Free energy of a mixed-spin Heisenberg cluster of six sites

Quantum spins a, c, d, e, f of size 1/2 and b of size 3/2 have H = ΣJ S·S′ = a·b + a·c + a·f + b·c + b·d + b·e + b·f + d·e + e·f. With ħ and Boltzmann's constant 1, bound F = −T ln Z at T = 2.

Bounds are rounded outwards (lower ones down, upper ones up), and the gaps between them come from the printed numbers.

There are 2⁵ × 4 = 128 states. With X = S(S + 1) = 3/4 and 15/4, the means mₙ of Hⁿ over them are m₁ = 0, m₂ = ΣJ²XX′/3 = (5×(3/4)×(15/4) + 4×(3/4)²)/3 = 87/16 and, with four triangles, abc, abf, bde and bef, m₃ = (2/3)ΣΠ(JX) − ΣJ³XX′/6 = (2/3)(4×135/64) − (261/16)/6 = 93/32. Exact integer traces give the next ones as 18141/256, 24405/256, 5087139/4096, 21005943/8192.

Adding angular momenta, (a·b + a·c + b·c) ≥ −9/4, f·(a + b + e) ≥ −7/4 and (b·d + b·e + d·e) ≥ −9/4, so H ≥ −25/4. Parallel spins give the ceiling 19/4.

Z/128 is the mean over the spectrum of φ(x) = exp(−(1/2)x), whose derivatives alternate in sign. A Gauss, Radau or Lobatto rule replaces the spectrum by a few weighted nodes with the same first K moments. It fixes none, one or both of those two ends as nodes, and the others are the roots of an orthogonal polynomial. By Hermite's remainder it overestimates Z if it has a node at −25/4, and otherwise underestimates it.
K = 2: Radau gives (87/712) φ(−25/4) + (625/712) φ(87/100) ≈ 2.781 + 0.568, so F ≥ −12.122.
   Radau gives (361/448) φ(−87/76) + (87/448) φ(19/4) ≈ 1.4283 + 0.0181, so F ≤ −10.442.
K = 3: Lobatto gives 0.05132 φ(−25/4) + 0.8039 φ(−177/388) + (804/5555) φ(19/4) ≈ 1.1680 + 1.0099 + 0.0135, so F ≥ −11.274.
   Gauss, from the roots of 464x² − 248x − 2523, gives 0.556930 φ(−2.07987) + 0.44307 φ(2.6143) ≈ 1.57557 + 0.11989, so F ≤ −10.759.
K = 4: Radau, from the roots of 17152x² − 30364x − 74823, gives 0.023493 φ(−25/4) + 0.64641 φ(−1.3833) + 0.33010 φ(3.1536) ≈ 0.535 + 1.291 + 0.068, so F ≥ −10.982.
   Radau, from the roots of 188x² + 347x − 510, gives 0.3510 φ(−2.811) + 0.5538 φ(0.9651) + 0.09521 φ(19/4) ≈ 1.431 + 0.342 + 0.009, so F ≤ −10.859.
K = 5: Lobatto, from the roots of 55980x² + 52439x − 175074, gives 0.008985 φ(−25/4) + 0.4324 φ(−2.298) + 0.4732 φ(1.361) + 0.08540 φ(19/4) ≈ 0.204 + 1.364 + 0.240 + 0.008, so F ≥ −10.898.
   Gauss, from the roots of x³ − 1.0481x² − 12.472x + 2.7926, gives 0.2604 φ(−3.168) + 0.5643 φ(0.2207) + 0.1753 φ(3.995) ≈ 1.269 + 0.505 + 0.024, so F ≤ −10.877.
K = 6: Radau, from the roots of x³ − 2.2605x² − 10.326x + 8.0816, gives 0.0050170 φ(−25/4) + 0.34247 φ(−2.6915) + 0.5136 φ(0.7074) + 0.13896 φ(4.245) ≈ 0.114 + 1.315 + 0.361 + 0.017, so F ≥ −10.888.
   Radau, from the roots of x³ + 2.5626x² − 5.8078x − 7.0022, gives 0.1543 φ(−3.631) + 0.45557 φ(−0.95369) + 0.3147 φ(2.022) + 0.07544 φ(19/4) ≈ 0.9480 + 0.7339 + 0.1145 + 0.0070, so F ≤ −10.883.

Twenty traces took <0.01 s. Gaps are relative to −T ln 128 − F, which is 1.18 at the last row's midpoint.
K | F ≥ | F ≤ | gap
6 | −10.8873 | −10.8834 | 0.33%
7 | −10.88432 | −10.88392 | 0.034%
8 | −10.884119 | −10.884058 | 0.0052%
9 | −10.8840708 | −10.8840661 | 0.00040%
10 | −10.88406850 | −10.88406792 | 4.9×10⁻⁵%
For the lower bound at K = 6, the bond-by-bond floor −37/4 gives −10.8916, and the floor −4.56 from a certified diagonalization gives −10.8853.

The susceptibility has χT = tr M²e^(−H/T)/Z, with M = ΣSᶻ. The same rules bound that trace, on the spectrum weighted by M², and it is divided by the opposite bound on Z. The mean of M² over all states is ΣX/3 = 5/2, that of M²H is (2/9)ΣJXX′ = 29/8, and higher powers of H give 563/32, 7397/128, 146665/512, 2406309/2048. With K = 12:
T | F ≥ | F ≤ | χT ≥ | χT ≤
8 | −39.148 | −39.147 | 2.080 | 2.081
4 | −20.049 | −20.048 | 1.731 | 1.732
2 | −10.885 | −10.884 | 1.229 | 1.230
1 | −6.822 | −6.821 | 0.733 | 0.734
1/2 | −5.264 | −5.261 | 0.441 | 0.448